Free energy of a four-state model with exclusions on the square lattice

Each site of the infinite square lattice is in one of the states a, b, c, d. Nearest neighbours may not form the pairs ad, bb, cc, cd or dd, in either order. The states have activities (1, 3, 2, 2). Bound κ = lim Z^(1/N), where Z sums these weights on a rectangle of N sites with free boundaries. The free energy per site is −kT ln κ.

Bounds are rounded outwards (lower ones down, upper ones up), and the gaps between them come from the printed numbers.

Let λₙ and μₙ be the growth factors of Z per row on an open strip and on a cylinder, with rows of n sites. Building Z column by column instead uses a matrix S that is symmetric, because the weights are mirror symmetric. Rayleigh's principle for S, with half of a strip as trial vector, gives κ^(n−m) ≥ λₙ/λₘ for odd m < n, and tr Sⁿ gives κⁿ ≤ μₙ for even n (Calkin–Wilf).

Each growth factor is the top eigenvalue of a transfer matrix T. Rows equivalent under spatial symmetry form one class. Entry (i, j) sums the weights of all rows of class j that can follow one of class i. Rows that are forbidden, or that nothing can follow, are left out.

Strip of 1, on a, b, c, d: T = [1 3 2 0; 1 0 2 2; 1 3 0 0; 0 3 0 0] has the characteristic factor x⁴ − x³ − 17x² + 12, so λ₁ ≈ 4.5840.
Strip of 2, on aa, ab, ac, bc, bd: T = [1 6 4 12 0; 1 3 4 6 6; 1 6 2 6 0; 1 3 2 6 6; 0 3 0 6 6] maps (15, 12, 10, 11, 9) to (259, 211, 173, 191, 156), so 259/15 ≤ λ₂ ≤ 211/12. Numerically, λ₂ ≈ 17.393. Closing it changes nothing, so μ₂ = λ₂.
Strip of 3, on aaa, aab, aac, aba, abc, abd, aca, acb, bab, bac, bcb, bdb, cac, cbc, cbd, dbd: T = [1 6 4 3 12 0 2 12 9 12 18 0 4 12 0 0; 1 3 4 3 12 6 2 6 0 6 0 0 4 12 12 0; 1 6 2 3 6 0 2 12 9 6 18 0 0 0 0 0; 1 6 4 0 0 0 2 12 9 12 18 18 4 0 0 0; 1 6 2 0 0 0 2 12 9 6 18 18 0 0 0 0; 0 3 0 0 0 0 0 6 9 6 18 18 0 0 0 0; 1 6 4 3 12 0 0 0 9 12 0 0 4 12 0 0; 1 3 4 3 12 6 0 0 0 6 0 0 4 12 12 0; 1 0 4 3 12 12 2 0 0 0 0 0 4 12 24 12; 1 3 2 3 6 6 2 6 0 6 0 0 0 0 0 0; 1 0 4 3 12 12 0 0 0 0 0 0 4 12 24 12; 0 0 0 3 12 12 0 0 0 0 0 0 0 12 24 12; 1 6 0 3 0 0 2 12 9 0 18 0 0 0 0 0; 1 6 0 0 0 0 2 12 9 0 18 18 0 0 0 0; 0 3 0 0 0 0 0 6 9 0 18 18 0 0 0 0; 0 0 0 0 0 0 0 0 9 0 18 18 0 0 0 0] maps (56, 40, 40, 50, 45, 37, 36, 36, 48, 19, 47, 42, 33, 42, 35, 30) to (3792, 2706, 2692, 3354, 3028, 2484, 2442, 2418, 3258, 1300, 3186, 2838, 2228, 2834, 2370, 2034), so 3354/50 ≤ λ₃ ≤ 1300/19. Numerically, λ₃ ≈ 67.569.
Cylinder of 3, on aaa, aab, aac, abc: T = [1 9 6 36; 1 6 6 24; 1 9 4 24; 1 6 4 18] maps (47, 34, 35, 27) to (1535, 1109, 1141, 877), so 877/27 ≤ μ₃ ≤ 1535/47. Numerically, μ₃ ≈ 32.540.
Cylinder of 4, on aaaa, aaab, aaac, aabc, abab, abac, abcb, abdb, acac, acbc, bcbc, bcbd, bdbd: T = [1 12 8 48 18 24 72 0 8 48 72 0 0; 1 9 8 36 9 18 36 18 8 36 36 36 0; 1 12 6 36 18 18 54 0 4 24 36 0 0; 1 9 6 30 9 12 36 18 4 24 36 36 0; 1 6 8 24 9 12 36 36 8 24 36 72 36; 1 9 6 24 9 18 18 18 4 12 0 0 0; 1 6 6 24 9 6 36 36 4 24 36 72 36; 0 3 0 12 9 6 36 36 0 12 36 72 36; 1 12 4 24 18 12 36 0 4 24 36 0 0; 1 9 4 24 9 6 36 18 4 24 36 36 0; 1 6 4 24 9 0 36 36 4 24 36 72 36; 0 3 0 12 9 0 36 36 0 12 36 72 36; 0 0 0 0 9 0 36 36 0 0 36 72 36] maps (52, 41, 35, 37, 52, 18, 51, 45, 29, 36, 50, 45, 41) to (13200, 10419, 8880, 9471, 13218, 4587, 12924, 11547, 7340, 9071, 12746, 11439, 10440), so 9071/36 ≤ μ₄ ≤ 11547/45. Numerically, μ₄ ≈ 254.51.

Each eigenvalue lies between a Rayleigh quotient and the largest ratio (Tv)ᵢ/vᵢ of a positive vector (Collatz–Wielandt), and what follows uses those enclosures unrounded, or the exact values. The table takes the best m, and gives the least gap so far in ln κ over the estimated entropy, Δ ≈ 0.61 per site. The time at n = 5 includes finding μ₅.
n | m | κ ≥ | κ ≤ | gap/Δ | time
2 | 1 | 3.7943 | 4.1706 | 16% | <0.01 s
3 | 1 | 3.8392 | – | 14% | <0.01 s
4 | 3 | 3.9272 | 3.9942 | 2.8% | <0.01 s
5 | 3 | 3.9398 | – | 2.2% | 0.01 s
6 | 5 | 3.9662 | 3.9831 | 0.70% | 0.04 s
7 | 5 | 3.9699 | – | 0.54% | 0.04 s
8 | 7 | 3.9773 | 3.9817 | 0.18% | 1 s
9 | 7 | 3.9783 | – | 0.14% | 1 s

Parity matters here: μ₃^(1/3) = 3.193 is below κ. The trial vector may also weight the states a, b, c, d along each side of the strip: (1, 30, 1, 1) lifts √(λ₃/λ₁) from 3.8392 to 3.9157, and (1, 50, 1, 1) lifts √(λ₅/λ₃) from 3.9398 to 3.9764.

Altogether 3.9783 ≤ κ ≤ 3.9817, so 1.38085 ≤ ln κ ≤ 1.38171. With all weights raised to the powers 1 ∓ 0.1, μ₈ gives κ ≤ 3.6872 and κ ≤ 4.3062. As ln κ is convex in that power, chords to κ ≥ 3.9783 bound its slope, the mean log weight per site: 0.759 ≤ ⟨ln w⟩ ≤ 0.793. So the entropy has 0.587 ≤ ln κ − ⟨ln w⟩ ≤ 0.623.